Charge transfer with five strictly correlated electrons on 9 sites of a simple cubic lattice

A finite lattice model has five electrons, at most one per site. The sites are A (1,0,0), B (0,0,1), C (1,0,1), D (1,0,2), E (3,0,0), F (4,0,0), G (3,1,0), H (4,1,0), J (3,1,1). The Coulomb pair energy 100/r is rounded to w = 100, 71, 58, 50, 45, 41, 35, 33, 32, 30, 28, 27, 24, 24 at squared distances r² = 1, 2, 3, 4, 5, 6, 8, 9, 10, 11, 13, 14, 17, 18. For 0 ≤ x ≤ 0.7 the mean occupations are ρ = A 1 − x, B 0.9 − x, C 0.6, D 0.3 + x, E 0.7 − x, F 0.5, G 0.5, H 0.3 + x, J 0.2 + x. A plan is a mixture of configurations (lists of occupied sites) with these means, and V(x) is the least mean repulsion of any plan.

The pair energies are
   B   C   D  E   F   G   H   J
A 71 100  50 50  33  45  32  41
B    100  71 32  24  30  24  32
C        100 45  32  41  30  45
D            35  28  33  27  41
E               100 100  71  71
F                    71 100  58
G                       100 100
H                            71

Lower bounds. For a potential u on the sites, let c be the least of repulsion minus summed u over the 126 configurations. Averaging over a plan gives V(x) ≥ c + Σ u_i ρ_i(x), a line of slope u_D + u_H + u_J − u_A − u_B − u_E. Each u below is optimal at the stated x, and a configuration that attains c is in brackets.
1. At x = 0, u = (65, 29, 92, 0, 91, 29, 64, 10, 30) has c = 555 − 287 = 268 (ABCEH) and Σuρ = 265.5 − 145x, so V ≥ 533.5 − 145x.
2. At x = 0.7, u = (8, 0, 59, 16, 23, 21, 77, 62, 54) has c = 483 − 163 = 320 (ABDGH) and Σuρ = 142.7 + 101x, so V ≥ 462.7 + 101x.
3. Lines 1 and 2 cross at x ≈ 0.29, where u = (35, 0, 77, 10, 29, 15, 47, 40, 26) has c = 463 − 114 = 349 (ABDEH) and Σuρ = 152.7 + 12x, so V ≥ 501.7 + 12x.
4. Lines 1 and 3 cross at x ≈ 0.20, where u = (49, 14, 91, 0, 30, 16, 48, 41, 16) has c = 547 − 218 = 329 (ABCFG) and Σuρ = 184.7 − 36x, so V ≥ 513.7 − 36x.
5. Lines 2 and 3 cross at x ≈ 0.44, where u = (25, 0, 75, 15, 26, 21, 65, 48, 42) has c = 456 − 126 = 330 (ABDFG) and Σuρ = 158.5 + 54x, so V ≥ 488.5 + 54x.
6. Lines 1 and 4 cross at x ≈ 0.18, where u = (51, 16, 93, 2, 79, 18, 54, 0, 18) has c = 547 − 232 = 315 (ABCFG) and Σuρ = 216.7 − 126x, so V ≥ 531.7 − 126x.
7. Lines 3 and 5 cross at x ≈ 0.31, where u = (30, 0, 77, 15, 29, 20, 65, 45, 44) has c = 456 − 130 = 326 (ABDFG) and Σuρ = 165.8 + 45x, so V ≥ 491.8 + 45x.
8. Lines 2 and 5 cross at x ≈ 0.55, where u = (24, 0, 75, 16, 25, 21, 77, 60, 54) has c = 483 − 177 = 306 (ABDGH) and Σuρ = 169.1 + 81x, so V ≥ 475.1 + 81x.
9. Lines 1 and 6 cross at x ≈ 0.09, where u = (64, 28, 91, 0, 89, 28, 63, 9, 30) has c = 547 − 274 = 273 (ABCFG) and Σuρ = 260.3 − 142x, so V ≥ 533.3 − 142x.
10. Lines 5 and 7 cross at x ≈ 0.37, where u = (28, 0, 76, 15, 28, 21, 66, 47, 44) has c = 456 − 130 = 326 (ABDFG) and Σuρ = 164.1 + 50x, so V ≥ 490.1 + 50x.
11. Lines 5 and 8 cross at x ≈ 0.50, where u = (24, 0, 75, 16, 25, 21, 65, 48, 42) has c = 456 − 126 = 330 (ABDFG) and Σuρ = 157.1 + 57x, so V ≥ 487.1 + 57x.
12. Lines 2 and 8 cross at x = 0.62, where u = (10, 0, 61, 16, 25, 21, 77, 60, 54) has c = 483 − 163 = 320 (ABDGH) and Σuρ = 146.7 + 95x, so V ≥ 466.7 + 95x.
13. Lines 7 and 10 cross at x = 0.34, where u = (29, 0, 76, 15, 29, 21, 66, 47, 44) has c = 456 − 131 = 325 (ABDFG) and Σuρ = 165.8 + 48x, so V ≥ 490.8 + 48x.

Upper bounds. At both ends, and wherever the highest line changes, a plan attains it:
x = 0: 0.3 ABCFG + 0.2 ABCEH + 0.2 ABDEG + 0.1 ABDEH + 0.1 ABEFJ + 0.1 ACEFJ costs 0.3·547 + 0.2·555 + 0.2·517 + 0.1·463 + 0.1·512 + 0.1·575 = 533.5.
Lines 1 and 9, x = 0.2/3 = 1/15: 11/30 ABCFG + 7/30 ABDEH + 2/15 ABDEG + 2/15 ACEHJ + 1/15 BCEFJ + 1/30 ABEFJ + 1/30 ACEFJ costs (11/30)·547 + (7/30)·463 + (2/15)·517 + (2/15)·556 + (1/15)·539 + (1/30)·512 + (1/30)·575 = 3143/6.
Lines 9 and 6, x = 1.6/16 = 0.1: 0.3 ABCFG + 0.2 ABDEH + 0.2 ACEHJ + 0.1 ABDEG + 0.1 ABDFG + 0.1 BCEFJ costs 0.3·547 + 0.2·463 + 0.2·556 + 0.1·517 + 0.1·456 + 0.1·539 = 519.1.
Lines 6 and 4, x = 18/90 = 0.2: 0.3 ABDFG + 0.2 ACEHJ + 0.2 BCEHJ + 0.1 ABCFG + 0.1 ABDEH + 0.1 ACDFG costs 0.3·456 + 0.2·556 + 0.2·521 + 0.1·547 + 0.1·463 + 0.1·533 = 506.5.
Lines 4 and 3, x = 12/48 = 0.25: 0.35 ABDFG + 0.25 BCEHJ + 0.15 ACEHJ + 0.1 ACDFG + 0.05 ABDEH + 0.05 ACDGH + 0.05 ACFHJ costs 0.35·456 + 0.25·521 + 0.15·556 + 0.1·533 + 0.05·463 + 0.05·558 + 0.05·542 = 504.7.
Lines 3 and 7, x = 9.9/33 = 0.3: 0.3 ABDFG + 0.3 BCEHJ + 0.1 ACDFG + 0.1 ACDGH + 0.1 ACFHJ + 0.1 ADEHJ costs 0.3·456 + 0.3·521 + 0.1·533 + 0.1·558 + 0.1·542 + 0.1·489 = 505.3.
Lines 7 and 13, x = 1/3: 1/3 ABDFG + 7/30 BCEHJ + 2/15 ACDGH + 2/15 ACFHJ + 0.1 CDEHJ + 1/30 ADEHJ + 1/30 ADFGJ costs (1/3)·456 + (7/30)·521 + (2/15)·558 + (2/15)·542 + 0.1·536 + (1/30)·489 + (1/30)·500 = 506.8.
Lines 13 and 10, x = 0.7/2 = 0.35: 0.3 ABDFG + 0.25 BCEHJ + 0.15 ACDGH + 0.1 ACFHJ + 0.1 CDEHJ + 0.05 ADFGJ + 0.05 ADFHJ costs 0.3·456 + 0.25·521 + 0.15·558 + 0.1·542 + 0.1·536 + 0.05·500 + 0.05·481 = 507.6.
Lines 10 and 5, x = 1.6/4 = 0.4: 0.2 ABDFG + 0.2 ACDGH + 0.2 ADFHJ + 0.2 BCEHJ + 0.1 BCFGJ + 0.1 CDEHJ costs 0.2·456 + 0.2·558 + 0.2·481 + 0.2·521 + 0.1·533 + 0.1·536 = 510.1.
Lines 5 and 11, x = 1.4/3 = 7/15: 7/30 CDEHJ + 0.2 ADFHJ + 1/6 BCFGJ + 2/15 ABDGH + 2/15 ACDGH + 1/15 ABDFG + 1/15 BCFHJ costs (7/30)·536 + 0.2·481 + (1/6)·533 + (2/15)·483 + (2/15)·558 + (1/15)·456 + (1/15)·516 = 513.7.
Lines 11 and 8, x = 12/24 = 0.5: 0.2 ABDGH + 0.2 ADFHJ + 0.2 CDEHJ + 0.1 ACDGH + 0.1 BCFGJ + 0.1 BCFHJ + 0.1 CDFGJ costs 0.2·483 + 0.2·481 + 0.2·536 + 0.1·558 + 0.1·533 + 0.1·516 + 0.1·549 = 515.6.
Lines 8 and 12, x = 8.4/14 = 0.6: 0.2 ABDGH + 0.2 ADFHJ + 0.2 CDGHJ + 0.1 BCFHJ + 0.1 CDEHJ + 0.1 CDFGJ + 0.1 CDFHJ costs 0.2·483 + 0.2·481 + 0.2·588 + 0.1·516 + 0.1·536 + 0.1·549 + 0.1·532 = 523.7.
Lines 12 and 2, x = 4/6 = 2/3: 1/3 CDGHJ + 7/30 CDFHJ + 0.2 ADFHJ + 2/15 ABDGH + 1/30 BCFHJ + 1/30 BDEHJ + 1/30 BDFGJ costs (1/3)·588 + (7/30)·532 + 0.2·481 + (2/15)·483 + (1/30)·516 + (1/30)·475 + (1/30)·488 = 15901/30.
x = 0.7: 0.3 CDFHJ + 0.3 CDGHJ + 0.2 ADFHJ + 0.1 ABDGH + 0.1 BDGHJ costs 0.3·532 + 0.3·588 + 0.2·481 + 0.1·483 + 0.1·529 = 533.4.
Mixing neighbouring plans attains it in between, so V is exact throughout. Its greatest sag below its end-to-end chord is 28.76, and relative to that the largest gap was 47% with 2 lines, 18% with 3 or 4, 5.7% with 5, 4.9% with 6 or 7, 0.97% with 8 to 11 and 0.070% with 12.

At a kink two potentials are optimal, so their difference stops a combination of counts n from fluctuating:
x | slope | in every optimal plan
1/15 | −145 → −142 | n(DJ) − n(E) = 0
0.1 | −142 → −126 | 14n(CD) + 3n(GH) + 2n(EF) − n(A) = 18, and also n(CD) = 1
0.2 | −126 → −36 | 43n(H) − 4n(G) − 47n(E) = −4, and also n(EF) = 1
0.25 | −36 → 12 | 11n(DJ) − 13n(ABC) = −15
0.3 | 12 → 45 | 18n(GJ) + 5n(DFH) − 5n(A) = 23, and also n(GJ) = 1
1/3 | 45 → 48 | 2n(H) + n(FG) − n(AC) = 1
0.35 | 48 → 50 | n(AE) = 1
0.4 | 50 → 54 | n(H) − n(CG) − 2n(EJ) − 3n(A) = −4, and also n(AEGJ) = 2
7/15 | 54 → 57 | n(D) − n(AE) = 0
0.5 | 57 → 81 | n(GHJ) = 2
0.6 | 81 → 95 | n(AC) = 1
2/3 | 95 → 101 | n(H) − n(ACE) = 0
For any bias b between −126 and −36, V(x) − bx is least at x = 0.2.